Charge transfer with three strictly correlated electrons on 10 sites of a square lattice

A finite lattice model has three electrons, at most one per site. The sites are A (2,0), B (1,1), C (2,1), D (3,1), E (4,1), F (0,2), G (1,2), H (2,2), J (3,2), K (4,2):

      A
    B C D E
  F G H J K

The Coulomb pair energy 36/r is rounded to w = 36, 25, 18, 16, 13, 12, 11, 9, 9 at squared distances r² = 1, 2, 4, 5, 8, 9, 10, 16, 17. For 0 ≤ x ≤ 0.5 the mean occupations are ρ = A 0.3, B 0.3, C 0.5 − x, D 0.4, E 0.2, F x, G 0.3, H 0.4, J 0.5 − x, K 0.1 + x. A plan is a mixture of configurations (lists of occupied sites) with these means, and V(x) is the least mean repulsion of any plan.

The pair energies are
   B  C  D  E  F  G  H  J  K
A 25 36 25 16 13 16 18 16 13
B    36 18 12 25 36 25 16 11
C       36 18 16 25 36 25 16
D          36 11 16 25 36 25
E              9 11 16 25 36
F                36 18 12  9
G                   36 18 12
H                      36 18
J                         36

Lower bounds. For a potential u on the sites, let c be the least of repulsion minus summed u over the 120 configurations. Averaging over a plan gives V(x) ≥ c + Σ u_i ρ_i(x), a line of slope u_F + u_K − u_C − u_J. Each u below is optimal at the stated x, and a configuration that attains c is in brackets.
1. At x = 0, u = (22, 22, 40, 33, 15, 0, 15, 29, 29, 14) has c = 57 − 73 = −16 (ABJ) and Σuρ = 81.4 − 55x, so V ≥ 65.4 − 55x.
2. At x = 0.5, u = (0, 12, 8, 12, 1, 3, 11, 12, 11, 3) has c = 41 − 14 = 27 (AFJ) and Σuρ = 26.5 − 13x, so V ≥ 53.5 − 13x.
3. Lines 1 and 2 cross at x ≈ 0.28, where u = (11, 14, 26, 25, 10, 0, 12, 23, 21, 9) has c = 50 − 44 = 6 (AEH) and Σuρ = 56.7 − 38x, so V ≥ 62.7 − 38x.
4. Lines 1 and 3 cross at x ≈ 0.16, where u = (15.5, 15.5, 33, 33, 15, 0, 14.5, 28, 28.5, 14) has c = 68 − 76.5 = −8.5 (ADH) and Σuρ = 73.2 − 47.5x, so V ≥ 64.7 − 47.5x.
5. Lines 2 and 3 cross at x ≈ 0.37, where u = (7, 10, 16, 19, 8, 0, 9, 17, 16, 7) has c = 50 − 32 = 18 (AEH) and Σuρ = 40.5 − 25x, so V ≥ 58.5 − 25x.
6. Lines 1 and 4 cross at x ≈ 0.09, where u = (21.5, 21.5, 39, 33, 15, 0, 14.5, 28, 28.5, 14) has c = 57 − 71.5 = −14.5 (ABJ) and Σuρ = 79.8 − 53.5x, so V ≥ 65.3 − 53.5x.
7. Lines 3 and 4 cross at x ≈ 0.21, where u = (11, 14, 27, 27, 12, 0, 13, 25, 24, 11) has c = 50 − 48 = 2 (AEH) and Σuρ = 61.2 − 40x, so V ≥ 63.2 − 40x.
8. Lines 3 and 5 cross at x ≈ 0.32, where u = (10, 13, 22, 22, 8, 0, 12, 20, 16, 7) has c = 50 − 38 = 12 (AEH) and Σuρ = 48.6 − 31x, so V ≥ 60.6 − 31x.
9. Lines 2 and 5 cross at x ≈ 0.42, where u = (0, 12, 9, 12, 1, 2, 11, 12, 11, 2) has c = 41 − 13 = 28 (AFJ) and Σuρ = 26.9 − 16x, so V ≥ 54.9 − 16x.

Upper bounds. At both ends, and wherever the highest line changes, a plan attains it:
x = 0: 0.2 ADH + 0.2 BDH + 0.2 CEJ + 0.2 CGJ + 0.1 ABJ + 0.1 CGK costs 0.2·68 + 0.2·68 + 0.2·68 + 0.2·68 + 0.1·57 + 0.1·53 = 65.4.
Lines 1 and 6, x = 0.1/1.5 = 1/15: 4/15 BDH + 0.2 CEJ + 1/6 CGK + 2/15 ADH + 2/15 AGJ + 1/15 CFJ + 1/30 ABJ costs (4/15)·68 + 0.2·68 + (1/6)·53 + (2/15)·68 + (2/15)·50 + (1/15)·53 + (1/30)·57 = 926/15.
Lines 6 and 4, x = 0.6/6 = 0.1: 0.25 BDH + 0.15 AGJ + 0.15 CEJ + 0.15 CGK + 0.1 ADH + 0.1 CFJ + 0.05 AEH + 0.05 BDK costs 0.25·68 + 0.15·50 + 0.15·68 + 0.15·53 + 0.1·68 + 0.1·53 + 0.05·50 + 0.05·54 = 59.95.
Lines 4 and 7, x = 1.5/7.5 = 0.2: 0.2 AEH + 0.2 BDH + 0.2 CFJ + 0.1 AGJ + 0.1 BDK + 0.1 CGK + 0.1 DGK costs 0.2·50 + 0.2·68 + 0.2·53 + 0.1·50 + 0.1·54 + 0.1·53 + 0.1·53 = 55.2.
Lines 7 and 3, x = 0.5/2 = 0.25: 0.2 BDK + 0.15 AEH + 0.15 AGJ + 0.15 CGK + 0.15 DFH + 0.1 CFJ + 0.05 BDH + 0.05 BEH costs 0.2·54 + 0.15·50 + 0.15·50 + 0.15·53 + 0.15·54 + 0.1·53 + 0.05·68 + 0.05·53 = 53.2.
Lines 3 and 8, x = 2.1/7 = 0.3: 0.2 AGJ + 0.2 BDK + 0.2 DFH + 0.1 AEH + 0.1 BEH + 0.1 CFK + 0.1 CGK costs 0.2·50 + 0.2·54 + 0.2·54 + 0.1·50 + 0.1·53 + 0.1·41 + 0.1·53 = 51.3.
Lines 8 and 5, x = 2.1/6 = 0.35: 0.2 DFH + 0.15 AGJ + 0.15 BDK + 0.15 BEH + 0.15 CFK + 0.1 AGK + 0.05 AEH + 0.05 DGK costs 0.2·54 + 0.15·50 + 0.15·54 + 0.15·53 + 0.15·41 + 0.1·41 + 0.05·50 + 0.05·53 = 49.75.
Lines 5 and 9, x = 3.6/9 = 0.4: 0.2 AGK + 0.2 BDK + 0.2 DFH + 0.1 AGJ + 0.1 BEH + 0.1 CFK + 0.1 EFH costs 0.2·41 + 0.2·54 + 0.2·54 + 0.1·50 + 0.1·53 + 0.1·41 + 0.1·43 = 48.5.
Lines 9 and 2, x = 1.4/3 = 7/15: 4/15 AGK + 0.2 EFH + 1/6 BDK + 2/15 DFH + 1/15 BDF + 1/15 BHK + 1/30 AFJ + 1/30 CFK + 1/30 DGK costs (4/15)·41 + 0.2·43 + (1/6)·54 + (2/15)·54 + (1/15)·54 + (1/15)·54 + (1/30)·41 + (1/30)·41 + (1/30)·53 = 1423/30.
x = 0.5: 0.3 AGK + 0.2 EFH + 0.1 BDF + 0.1 BDK + 0.1 BHK + 0.1 DFH + 0.1 DFK costs 0.3·41 + 0.2·43 + 0.1·54 + 0.1·54 + 0.1·54 + 0.1·54 + 0.1·45 = 47.
Mixing neighbouring plans attains it in between, so V is exact throughout. Its greatest sag below its end-to-end chord is 3.06, and relative to that the largest gap was 69% with 2 lines, 19% with 3 or 4, 5.3% with 5 to 7 and 4.9% with 8.

At a kink two potentials are optimal, so their difference stops a combination of counts n from fluctuating:
x | slope | in every optimal plan
1/15 | −55 → −53.5 | n(DEFK) − n(CH) = 0
0.1 | −53.5 → −47.5 | n(ABC) = 1
0.2 | −47.5 → −40 | 2n(F) + n(BG) − n(AJ) − 2n(CD) = −1, and also n(ACD) = 1
0.25 | −40 → −38 | 2n(ABF) + n(CG) − n(J) = 2
0.3 | −38 → −31 | 3n(FG) + 2n(AB) + n(EK) − n(C) − 2n(J) = 3
0.35 | −31 → −25 | n(EFJK) − n(C) = 1
0.4 | −25 → −16 | 9n(BFG) + 2n(HJK) = 11
7/15 | −16 → −13 | n(FK) − n(C) = 1
For any bias b between −25 and −16, V(x) − bx is least at x = 0.4.